A moment hierarchy for spins 2 on a Möbius ladder with 5 rungs

All 10 sites have spin s = 2. H = Σ J Sᵢ·Sⱼ over 15 bonds:
J = 3 on 1–6, 2–7, 3–8, 4–9, 5–10
J = 1 on 1–2, 1–10, 2–3, 3–4, 4–5, 5–6, 6–7, 7–8, 8–9, 9–10
It has 9,765,625 states and 20 site symmetries. Enclose its ground-state energy E₀.

Bounds, including those in the coupled state's steps, are rounded outwards (lower ones down, upper ones up). Gaps and percentages come from the printed bounds.

Luttinger–Tisza. The matrix J has det(x − J) = (x + 5)(x − 5)(x² − 5x + 5)²(x² + 5x + 5)². Its lowest eigenvalue is −5, so J + μ ⪰ 0 for μ = 5. Then H + ½Σ μSᵢ² is a sum of squares, and E₀ ≥ −½Σ μ s(s+1) = −½(10×5×6) ≥ −150.00. With s² instead, unentangled states have ⟨H⟩ ≥ −100.00.

Or split H into solvable pieces and their symmetry images, and add up the minima. S(A) sums the spins on the sites A:
  S(1,5)·S(6,10) ≥ −4×(4 + 1) = −20; likewise S(1,7)·S(2,6), S(2,8)·S(3,7), S(3,9)·S(4,8) and S(4,10)·S(5,9)
  S₁·S₆ ≥ −2×(2 + 1) = −6; likewise S₂·S₇, S₃·S₈, S₄·S₉ and S₅·S₁₀
Pairs in several pieces get their full J: 3×1 = 3 on 1–6 (and pairs equivalent by symmetry). So E₀ ≥ −5×20 − 5×6 = −130. Luttinger–Tisza's optimum would make S(1,5)·S(6,10) ≈ −24.0, below its minimum.

From above, couple spins of sizes a and b to c (a ⊗ b → c), step by step. In a coupled state Sᵢ acts as gᵢS(A) (projection theorem), with g = 1 at first. Joining A to B adds the energy K times the product S(A)·S(B), where K = Σ J gᵢgⱼ over the bonds between them:
  Align S(1,5,7) to 6: g = 1/3.
  Align S(2,4,8) to 6: g = 1/3.
  S(1,5,7) with S₆, 6 ⊗ 2 → 4: product (20 − 42 − 6)/2 = −14, K = 3×(1/3) + 2×1×(1/3) = 5/3, energy −70/3; g scales by (42 − 14)/20 = 7/5 and −2/5.
  S(2,4,8) with S₃, 6 ⊗ 2 → 4: product (20 − 42 − 6)/2 = −14, K = 2×1×(1/3) + 3×(1/3) = 5/3, energy −70/3; g scales by (42 − 14)/20 = 7/5 and −2/5.
  S(2,3,4,8) with S₁₀, 4 ⊗ 2 → 6: product (42 − 20 − 6)/2 = 8, K = 0, energy 0; g scales by (20 + 8)/42 = 2/3 and 1/3.
  S(1,5,6,7) with S₉, 4 ⊗ 2 → 6: product (42 − 20 − 6)/2 = 8, K = 0, energy 0; g scales by (20 + 8)/42 = 2/3 and 1/3.
  S(1,5,6,7,9) with S(2,3,4,8,10), 6 ⊗ 6 → 0: product (0 − 42 − 42)/2 = −42, K = 3×1×(14/45)×(14/45) + 2×1×(14/45)×(1/3) + 2×3×(14/45)×(1/3) + 3×(14/45)×(14/45) + 1×(1/3)×(1/3) = 1027/675, energy < −63.90.
So E₀ ≤ −2×70/3 − 63.90 < −110.56, with S = 0.

Matrix-product states of spin 0 keeping 10, 30 and 100 multiplets (0.7 s) certify E₀ ≤ −117.83, −117.931 and −117.932. From below, minimize ⟨H⟩ over moments that obey ⟨O†O⟩ ≥ 0 for O in a growing span of operators, and two commutator conditions that any ground state meets. Quadratics are Sᵢ·Sⱼ, Sᵢ×Sⱼ and the symmetric traceless tensors SᵢᵃSⱼᵇ (also with i = j). Gaps are relative to the best trial energy, −117.932:
  the identity and the 10 spins, which is Luttinger–Tisza with the best μ (5 moments, <0.1 s): E₀ ≥ −150.00, gap 27%
  + quadratics on the 15 bonds (39 moments, <0.1 s): E₀ ≥ −118.72, gap 0.67%
  + quadratics on 35 pairs within distance 2 (75 moments, <0.1 s): E₀ ≥ −118.36, gap 0.36%
  + quadratics on all 45 pairs (76 moments, <0.1 s): no gain at this precision
  + ⟨[H, Sᵢ·Sⱼ×Sₖ]⟩ = 0 (76 moments, <0.1 s): no gain at this precision
  + ⟨[O†, [H, O]]⟩ ≥ 0 (76 moments, 0.2 s): E₀ ≥ −118.25, gap 0.27%
  + Sᵢ(Sⱼ·Sₖ) and Sᵢ·Sⱼ×Sₖ on connected sites (370 moments, 0.4 s): E₀ ≥ −117.967, gap 0.030%
So −11.7967 ≤ E₀/10 ≤ −11.7932. Entanglement gains at least −100 + 117.932 = 17.932, and the enclosure's width, 0.035, is 0.20% of that.

The quadratics gain 31.64 in reaching −118.36. That bound falls to −120.30 (6% of the gain lost) without Sᵢ·Sⱼ, falls to −137.46 (60% of the gain lost) without Sᵢ×Sⱼ and barely changes without the tensors.

Uncertified mean ⟨Sᵢ·Sⱼ⟩ in the last relaxation (trial state in brackets):
  distance 1: −3.97 (−3.98) on 10 pairs like 1–2, −5.22 (−5.21) on 5 pairs like 1–6
  distance 2: 3.26 (3.27) on 10 pairs like 1–3, 3.63 (3.64) on 10 pairs like 1–5
  distance 3: −3.31 (−3.32) on 10 pairs like 1–4
The pieces' gap of 10% arises as the trial state's unrounded correlations give S(1,5)·S(6,10) ≈ −18.4 against −20 and S₁·S₆ ≈ −5.21 against −6.

With ⟨H⟩ at most the trial energy, quadratics and commutators certify that in any ground state ⟨Sᵢ·Sⱼ⟩, averaged over the 10 pairs like 1–2, is in [−4.03, −3.86], out of [−6, 4]. Likewise S(S+1) ≤ 0.8, so the total spin is 0. As no loop is frustrated, Lieb–Mattis agrees.